Two bosons and an impurity in a one-dimensional trap

Two identical bosons A of mass 3 and an atom B of mass 4 move on a continuous line, each in a harmonic trap with ħ = ω = 1. Pairs repel by gδ(x − x′), with g(AA) = 0.5 and g(AB) = 5. E is the lowest level of even parity of the internal motion, without the centre of mass's ½.

Bounds are rounded outwards (lower ones down, upper ones up). Gaps come from the printed numbers.

In mass-scaled coordinates this is a plane oscillator, where a pair of reduced mass μ makes a δ line of strength γ = g√μ: 0.5√(3/2) = 0.61237 for AA and 5√(12/7) = 6.5465 for AB. Each ordering fills a wedge of angle φ, with cos²φ = (3/2) × (12/7)/3² = 2/7 (57.688°) for AAB and cos²φ = (12/7) × (12/7)/4² = 9/49 (64.623°) for ABA. Free levels are 1, 3, 3, 5, 5, 5, 7, 7, …, and hard cores on all three pairs give 1 + 180°/64.623° in ABA, so 1 ≤ E ≤ 3.786.

In the free state with (0, 0) quanta along and across AA, √π V = 0.61237 + 2 × 6.5465 ≈ 13.705, so first order estimates 1 + 13.705/√π = 8.732, beyond even the hard-core value.

Weinstein weakens each line by letting it act on only n Hermite modes. With G their free resolvent, each negative eigenvalue of 1/γ + G(ε) is a level lifted above ε. Take ε = 2.32 and the mode exp(−x²/2), which leaves 1.82 for the motion across. On one line G = Γ(−0.66)/2Γ(−0.16) = 0.2835. Between lines √π G = Σⱼ C(2j, j) 4⁻ʲ cos²ʲφ/(2j + 1 − ε):
AA and AB: −1/1.32 + (1/7)/0.68 + (3/98)/2.68 + (5/686)/4.68 + (5/2744)/6.68 + …, so the whole series gives G = −0.3014
AB and the other AB: −1/1.32 + (9/98)/0.68 + (243/19208)/2.68 + 0.00194/4.68 + 0.000311/6.68 + …, so G = −0.3483.
On AA and the normalized sum of the AB modes (whose coupling to AA gains √2), 1/γ + G = [[1.6330 + 0.2835, −0.4262], [−0.4262, 0.1528 + 0.2835 − 0.3483]], with eigenvalues −0.0065 and 2.01. Of one free level under 2.32, none can stay, so E ≥ 2.32. At 2.37, [[1.967, −0.391], [−0.391, 0.161]] lifts zero of one, too few.

Rayleigh–Ritz with polynomials in each wedge's polar coordinates gives upper bounds. Gaps are relative to the shift from 1, about 1.77.
n | trial functions | lower | upper | gap | time
1 | 6 | 2.32 | 2.93 | 34% | 70 ms
2 | 15 | 2.740 | 2.776 | 2.0% | 90 ms
4 | 45 | 2.7686 | 2.7737 | 0.29% | 0.11 s
8 | 91 | 2.7724 | 2.7737 | 0.073% | 0.15 s
16 | 191 | 2.77327 | 2.77362 | 0.020% | 0.26 s
32 | 305 | 2.77351 | 2.77362 | 0.0062% | 0.53 s
So 2.77351 ≤ E ≤ 2.77362. Eight modes give 2.416 without AA (whose trial ⟨V⟩ is 0.286) and 1.274 without AB (whose trial ⟨V⟩ is 0.180).

The same methods enclose the other low levels of this symmetry.
level | free | bounds (lower at n = 8) | all cores hard
second | 3 | [3.570627, 3.570690] | 1 + 180°/57.688° ≈ 4.120 in AAB
third | 3 | [4.6853, 4.6893] | 3 + 180°/64.623° ≈ 5.785 in ABA
fourth | 5 | [5.52773, 5.52796] | 3 + 180°/57.688° ≈ 6.120 in AAB
fifth | 5 | [5.786058, 5.786059] | 1 + 360°/57.688° ≈ 7.240 in AAB
sixth | 5 | [6.6147, 6.6237] | 5 + 180°/64.623° ≈ 7.785 in ABA

Scaling all couplings:
g(AA), g(AB) | lower at n = 16 | upper
0.05, 0.5 | 1.598257 | 1.598321
0.25, 2.5 | 2.44524 | 2.44561
1, 10 | 3.10652 | 3.10675
5, 50 | 3.751694 | 3.751705